Saturation field of competing exchange on a modulated body-centred cubic lattice, J = (−1, 0.8, 0.4)

Spins 1/2 sit on an infinite body-centred cubic lattice with a periodic pattern of couplings. Its 3D cell has four sites (A1 to A4), and A2(0,1,0) is A2 shifted by (0,1,0) cells. Each cell's 16 bonds form three symmetry classes:
class 1, J₁ = −1: A1–A2, A1–A3, A2–A4, A3–A4 (making squares)
class 2, J₂ = 0.8: A1–A2(0,1,0), A1–A3(1,1,1), A2–A4(1,1,1), A3–A4(0,1,0) (making squares)
class 3, J₃ = 0.4: A1–A2(−1,0,0), A1–A2(0,1,1), A1–A3(0,0,1), A1–A3(0,1,1), A2–A4(1,0,0), A2–A4(1,1,0), A3–A4(0,0,−1), A3–A4(1,1,0) (making sheets)
H = Σ J Sᵢ·Sⱼ − h Σ Sᶻᵢ counts each bond once, with ħ = 1. Bound h*, the least h at which the fully polarized state is a ground state.

Bounds are rounded outwards (lower ones down, upper ones up), and a tiny safety margin can shift even round values. Gaps come from the printed bounds.

Let p₁, p₂, p₃ average the singlet projector Π = 1/4 − S·S by class, and n average ν = 1/2 − Sᶻ. A cell's energy exceeds the polarized state's by 4p₁ − 3.2 p₂ − 3.2 p₃ + 4hn. Since 0 ≤ Πᵢⱼ ≤ νᵢ + νⱼ, and the antiferromagnetic couplings sum to 3.2 at A1, h* ≤ 3.2.

Give a magnon, or one flipped spin, the amplitudes u = 1, 1, 1, 1 on A1, A2, A3, A4, changing sign with each step along the second axis. A bond's Π is then (Δu)²/2, and by class Σ(Δu)² is 0, 4 × 2² = 16 and 4 × 2² = 16. So h* ≥ (0.8 × 16 + 0.4 × 16)/(2 × 4) = 12/5 = 2.4.

A search for compact bound states of two, three or four magnons found none that beats one magnon.

Spread the coefficients of 4p₁ − 3.2 p₂ − 3.2 p₃ + 4hn over a cluster to make an operator W, perhaps with added terms whose weights cancel over equivalent places. If W ≥ 0, then summing its symmetry copies shows that no state lies below the polarized one, so h* ≤ h. Here are two of 24 clusters tried with tuned weights, each the best trade-off of bound and simplicity in its size range:
I, a class-2 bond with four of its 14 neighbours: A1, A2(0,1,0), A3, A4(0,1,0), A3(0,1,1), A4(1,1,0)
II, a class-3 square with four of its 20 neighbours: A1, A2(−1,0,0), A4(0,1,0), A3(0,1,1), A3, A1(−1,0,0), A2(0,1,0), A4(0,1,1)
The table has the best h at which a search by Newton's method certified each, to 0.001, with the number of free weights in brackets.
cluster | sites | equal weights | tuned weights | added pair terms | added three-site terms | gap relative to 2.400 | seconds
I | 6 | 3.001 | 2.501 (4) | 2.501 (8) | 2.501 (12) | 4.2% | 1
II | 8 | 3.013 | 2.401 (1) | 2.401 (3) | 2.401 (7) | 0.042% | 0.6

At h = 2.41, number the sites of II from 1 to 8 and share out these weights evenly:
Π, class 1, total 4: 4 over 1–5, 2–6, 3–7, 4–8
Π, class 2, total −3.2: −3.2 over 1–7, 2–8, 3–5, 4–6
Π, class 3, total −3.2: −3.2 over 1–2, 1–4, 2–3, 3–4
ν, total 9.64: 6.4 over 1, 2, 3, 4; 3.24 over 5, 6, 7, 8
With 1 to 6 flipped spins, W's lowest levels are 0.0050, 0.097, 0.48, 1.0, 2.6, 4.0, and no other sector of flipped spins goes below the least of them. Interval Cholesky factorization proves W ≥ 0.0049 outside the polarized state, where it vanishes, so h* ≤ 2.41. The table's 2.401 comes from a separate certificate at that h, with the weights tuned to seven decimals.

The best upper bound is the table's entry for II with tuned weights, whose certificate isn't printed. So 2.400 ≤ h* ≤ 2.401. The two sides are only 0.001 apart.